The 0–0 Franck–Condon factor for ³²S³⁵Cl → ³²S³⁵Cl⁺

In the photoionization of ³²S³⁵Cl, each electronic state has a vibrational Hamiltonian H = −B d²/dρ² + V on ρ = r/rₑ > 0, where r is the bond length and z = 1 − 1/ρ. In cm⁻¹, for the reduced mass 16.702 u, without rotation or electron spin:

³²S³⁵Cl (²Π): rₑ = 1.994 Å, B = 0.2539, V = 318400z² − 389000z³ − 346000z⁴ − 1112000z⁵ + 16000000z⁶, fitted to CCSD(T)/def2-TZVPP energies from 1.78 to 2.33 Å.
³²S³⁵Cl⁺ (³Σ⁻): rₑ = 1.891 Å, B = 0.2823, V = 414400z² − 528000z³ − 461000z⁴ − 1247000z⁵ + 21000000z⁶, fitted to CCSD(T)/def2-TZVPP energies from 1.70 to 2.19 Å.

Outside those ranges each V is only made to keep a single well. These rounded numbers define the problem. Use energy bounds to enclose q, the squared overlap in r of the two exact ground states. All claims are about this model, not about experiment.

Bounds, including any figure marked "at least", are rounded outwards (lower ones down, upper ones up), with Eckart's ε − L and α rounded up, and β − L down. Percentages, ratios and ⟨V⟩ (as ε less the kinetic energy) come from the printed numbers, but ε − L for several functions does not.

If a trial state has energy ε, and L ≤ E₀ and ε < β ≤ E₁, then Eckart's inequality limits its angle α from the ground state: sin²α ≤ (ε − L)/(β − L), in radians. A better L is Temple's, ε − σ²/(β − ε), where σ² is the energy variance. Kratzer's potential D(z − η)² supplies a first L, and β, through its levels D(1 − η)²(1 − g/n²), with g = D/B and n = v + ½ + √(g + ¼).

For ³²S³⁵Cl, V ≥ 242300(z − 0.0003)² − 0.1 (g = 954310) gives L = 247.6, and V ≥ 243000(z − 0.0008)² − 1 gives β = 741.3. The state ρ^1117.92 exp(−1116ρ) has kinetic energy 0.2539·1116²/2234.84 = 141.496 and ⟨V⟩ ≈ 142.148, so ε ≤ 283.644. Then sin²α ≤ 36.1/493.7, and α ≤ 0.274. Its energy variance is 83.34, so Temple's bound is L = 283.461, which gives sin²α ≤ 0.183/457.8 and α ≤ 0.0200. On a grid, uncertified, α = 0.0054.

For ³²S³⁵Cl⁺, V ≥ 312600(z − 0.0003)² − 0.12 (g = 1107300) gives L = 296.6, and V ≥ 314000(z − 0.0008)² − 1 gives β = 888.9. The state ρ^1208.96 exp(−1207ρ) has kinetic energy 0.2823·1207²/2416.92 = 170.162 and ⟨V⟩ ≈ 171.074, so ε ≤ 341.236. Then sin²α ≤ 44.7/592.3, and α ≤ 0.279. Its energy variance is 120.9, so Temple's bound is L = 341.015, which gives sin²α ≤ 0.221/547.8 and α ≤ 0.0201. On a grid, uncertified, α = 0.0054.

In r the trial states decay as exp(−559.67904r) and exp(−638.28662r), and peak at 1.9974 and 1.8941 Å. With I(n, k) = Γ(n)/kⁿ their overlap is

I(2327.88, 1197.96566)/√(I(2236.84, 1119.35808)·I(2418.92, 1276.57324)) ≈ 0.43999 ≈ cos 1.11520.

Angles between states obey the triangle inequality, so with Temple's bounds the exact states are 1.11520 ± 0.0401 apart, and 0.162 ≤ q ≤ 0.227. The table's later rows mix in neighbouring powers of ρ, equally on both sides, and θ is the angle between the two trial states.

functions | L from | ε − L of ³²S³⁵Cl | α of ³²S³⁵Cl | ε − L of ³²S³⁵Cl⁺ | α of ³²S³⁵Cl⁺ | θ | q | width/0.194039 | time
1 | Kratzer | 36.1 | 0.274 | 44.7 | 0.279 | 1.1152 | [0.00, 0.72] | 371% | –
1 | Temple | 0.183 | 0.0200 | 0.221 | 0.0201 | 1.11520 | [0.162, 0.227] | 33% | 6 ms
3 | Temple | 0.182 | 0.0200 | 0.220 | 0.0201 | 1.11542 | [0.162, 0.227] | 33% | 8 ms
5 | Temple | 7.82×10⁻⁵ | 0.000414 | 9.44×10⁻⁵ | 0.000416 | 1.1146709 | [0.1933, 0.1947] | 0.72% | 10 ms
7 | Temple | 2.03×10⁻⁶ | 6.66×10⁻⁵ | 2.46×10⁻⁶ | 6.71×10⁻⁵ | 1.1146588 | [0.19392, 0.19414] | 0.11% | 20 ms
9 | Temple | 2.27×10⁻⁸ | 7.05×10⁻⁶ | 3.17×10⁻⁸ | 7.61×10⁻⁶ | 1.11465807 | [0.194014, 0.194039] | 0.013% | 30 ms

Three functions gain almost nothing over one. From 1 to 9 functions the sum of Temple's two gaps shrinks 7400000-fold, but that of the angles, which go as their square roots, only 2700-fold. In the last row ³²S³⁵Cl⁺ contributes 52% of the total. Harmonic states exp(−a(r − rₑ)²/2), with a₁ = 281.647 and a₂ = 338.822 Å⁻² and centres 0.103 Å apart, would give q = [2√(a₁a₂)/(a₁ + a₂)]·exp(−0.103²a₁a₂/(a₁ + a₂)) ≈ 0.194771, too high by at least 0.00073. In the Franck–Condon approximation, at least 80.5% of the transitions leave ³²S³⁵Cl⁺ vibrationally excited. The nine functions put the zero-point energies in [283.59437, 283.59438] and [341.17700, 341.17701], so it changes by an amount in [57.58262, 57.58264] cm⁻¹.

Gaps and ratios use the printed bounds unless stated. Intermediate decimals and uncertified values are each rounded from full precision.